Is there a gap in a qutrit chain with the moves 020 ↔ 110 and 101 ↔ 200?

Each site of an infinite chain has the states |0⟩, |1⟩, |2⟩, and H = Σhᵢ, where hᵢ acts on 3 consecutive sites as 2P₁ + P₂ + (1/2)P₃, with orthogonal projectors on
P₁: |020⟩ − 3|110⟩
P₂: 2|101⟩ − 3|200⟩
P₃: |210⟩
Bound Δ, the infimum of the positive spectrum over all finite defects and domain walls between zero-energy states.

All bounds are rounded outwards (lower ones down, upper ones up). The percentage width comes from the printed bounds, as does the percentage after “at least”, which is rounded down.

The moves conserve the count N(1) + 2N(2). Up to period 3, the repeating patterns on which no term acts are 0, 1, 2, 12, 001, 012, 022, 112 and 122.

Upper bounds. H maps a finite defect in such patterns only to other shapes and positions of it, and any positive level among these is at least Δ. A search of hundreds of defects for low levels gave these examples:
- …222 000… and …222 101 000… form a closed class, which stays in place. On it 26H = [[18,−12], [−12,21]]. Here the lowest level is (39 − 3√65)/52 ≤ 0.2849.
- …222 0020 222…, …222 0110 222… and …222 10120 222… form a closed class, which stays in place. On it 130H = [[116,−78,−60], [−78,234,0], [−60,0,105]]. Here the lowest level is at most 0.2652, a root of 130x³ − 455x² + 417x − 81.
- …222 012 000…, …222 01101 000…, …222 00201 000… and …222 101201 000… form a closed class, which stays in place. On it 130H = [[90,−60,0,0], [−60,274,−78,0], [0,−78,116,−60], [0,0,−60,105]]. Here the lowest level is at most 0.2494, a root of 1690x⁴ − 7605x³ + 10400x² − 5070x + 729.
- …222 1 012012… reaches more than 1000 shapes. Keeping 3, 10, 40, 200, 1000 of them, always adding the narrowest neighbour (widths up to 3, 14, 59, 299, 1499), and minimizing ⟨H²⟩/⟨H⟩, which ignores zero modes, gives Δ ≤ 0.327, 0.24105, 0.240091, 0.240091, 0.240091.

On 4 sites, h₁+h₂ splits the strings on which it acts into connected classes:
0020 0110 (and 3 more with this spectrum): [[1,−3], [−3,9]]/5, eigenvalues 0, 2
0101 0200 1100: [[20,−30,0], [−30,58,−39], [0,−39,117]]/65, characteristic polynomial x(65x² − 195x + 121), eigenvalues 0, 0.877, 2.12
0201 1101 1200: [[13,−39,0], [−39,137,−30], [0,−30,45]]/65, characteristic polynomial x(65x² − 195x + 94), eigenvalues 0, 0.603, 2.40
0210 (and 4 more with this spectrum): 1/2
1010 2000 (and 2 more with this spectrum): [[4,−6], [−6,9]]/13, eigenvalues 0, 1
2101 2200: [[21,−12], [−12,18]]/26, characteristic polynomial 26x² − 39x + 9, eigenvalues (39 − 3√65)/52, (39 + 3√65)/52

On 5 sites, h₁+h₂+h₃ has these lowest classes:
00101 00200 01100 (and 5 more with this spectrum): [[20,−30,0], [−30,58,−39], [0,−39,117]]/65, characteristic polynomial x(65x² − 195x + 121), eigenvalues 0, 0.877, 2.12
00201 01101 01200 (and 6 more with this spectrum): [[13,−39,0], [−39,137,−30], [0,−30,45]]/65, characteristic polynomial x(65x² − 195x + 94), eigenvalues 0, 0.603, 2.40
00210 (and 19 more with this spectrum): 1/2
02020 02110 11020 11110: [[2,−3,−3,0], [−3,9,0,0], [−3,0,10,−3], [0,0,−3,9]]/5, characteristic polynomial x(x − 2)(5x² − 20x + 18), eigenvalues 0, (10 − √10)/5, 2, (10 + √10)/5
02101 02200 (and 5 more with this spectrum): [[21,−12], [−12,18]]/26, characteristic polynomial 26x² − 39x + 9, eigenvalues (39 − 3√65)/52, (39 + 3√65)/52
10100 20000 (and 5 more with this spectrum): [[4,−6], [−6,9]]/13, eigenvalues 0, 1
10101 10200 11100 20001: [[40,−30,0,−30], [−30,58,−39,0], [0,−39,117,0], [−30,0,0,45]]/65, characteristic polynomial x(845x³ − 3380x² + 4028x − 1413), eigenvalues 0, 0.637, 1.23, 2.13
21020 21110: [[7,−6], [−6,18]]/10, characteristic polynomial 10x² − 25x + 9, eigenvalues (25 − √265)/20, (25 + √265)/20

A short certificate, checked exactly, is M = 0.57{h₁,h₂} + 0.2{h₂,h₃} + 0.23{h₃,h₄} + 0.37{h₁,h₃} + 0.63{h₂,h₄} + {h₁,h₄} + ΣᵢΣ_P aᵢ(P) g(P) Pᵢ ≥ 0, where h = Σg(P) P:
projector | g | a₁, a₂, a₃, a₄ | g − Σa
P₁ | 2 | 0.5, 0.28, 0.53, 0.57 | 0.12
P₂ | 1 | 0.18, 0.48, 0.1, 0.12 | 0.12
P₃ | 1/2 | 0.15, 0.1, 0.1, 0.03 | 0.12
The anticommutators have total weight 1 at each distance up to 3, as in H², and farther terms commute and have products ≥ 0. So the translates of M add up to at most H² − 0.12H, and Δ ≥ 0.12.

Lower bounds. Let εₘ be the least nonzero level of m consecutive terms with open ends. Terms more than 2 apart commute, so their products are ≥ 0, and ‖h‖ ≤ 2. Squaring the block and adding its translates, as Knabe did, then gives Δ ≥ (mεₘ − 2² × 2)/(m − 2), which no length below makes positive. More flexibly, a semidefinite program makes Σᵢⱼhᵢhⱼ/(m − |i − j|) − γΣhᵢ/m + Y⊗1 − 1⊗Y ≥ 0 on the block, where Y acts on the excited states of m − 1 terms, within each class of strings that they connect. Over all translates Y cancels and only distant products are missing, so H² ≥ γH and Δ ≥ γ.
m | largest matrix | εₘ ≥ | in the class of | unknowns in Y | γ | seconds
3 | 4 | 0.2848 | 02101 | 21 | fails (≈ −0.070) | 0.04
4 | 7 | 0.2651 | 210120 | 107 | 0.198 | 0.6
5 | 10 | 0.2493 | 2101201 | 483 | 0.240090 | 3
6 | 14 | 0.2493 | 02101201 | – | not run | 0.3

What mattered at m = 5. Each version of that inequality is limited by a worst block state (uncertified), whose products at distance 0, 1, … add up to about the best γ, in units of its energy. With Y = 0 it has 3, 45, ≈0, 32, 20% of its energy on successive terms, whereas Y forces equal shares.
version | % of its energy in the leading parts of h | products by distance | γ
Y = 0 | P₂: 65, P₁: 35 | 1.347, −0.542, −0.870, 0.030, 0.0002 | none
no products beyond distance 2 | P₂: 60, P₁: 36, P₃: 4 | 1.344, −0.484, −0.752 | 0.108
full | P₃: 56, P₂: 36, P₁: 8 | 0.793, −0.431, −0.122, ≈0, ≈0 | 0.240090

So 0.240090 ≤ Δ ≤ 0.240091, a width of under 0.001% of the upper bound. The level ε₆ exceeds Δ by at least 3.8%.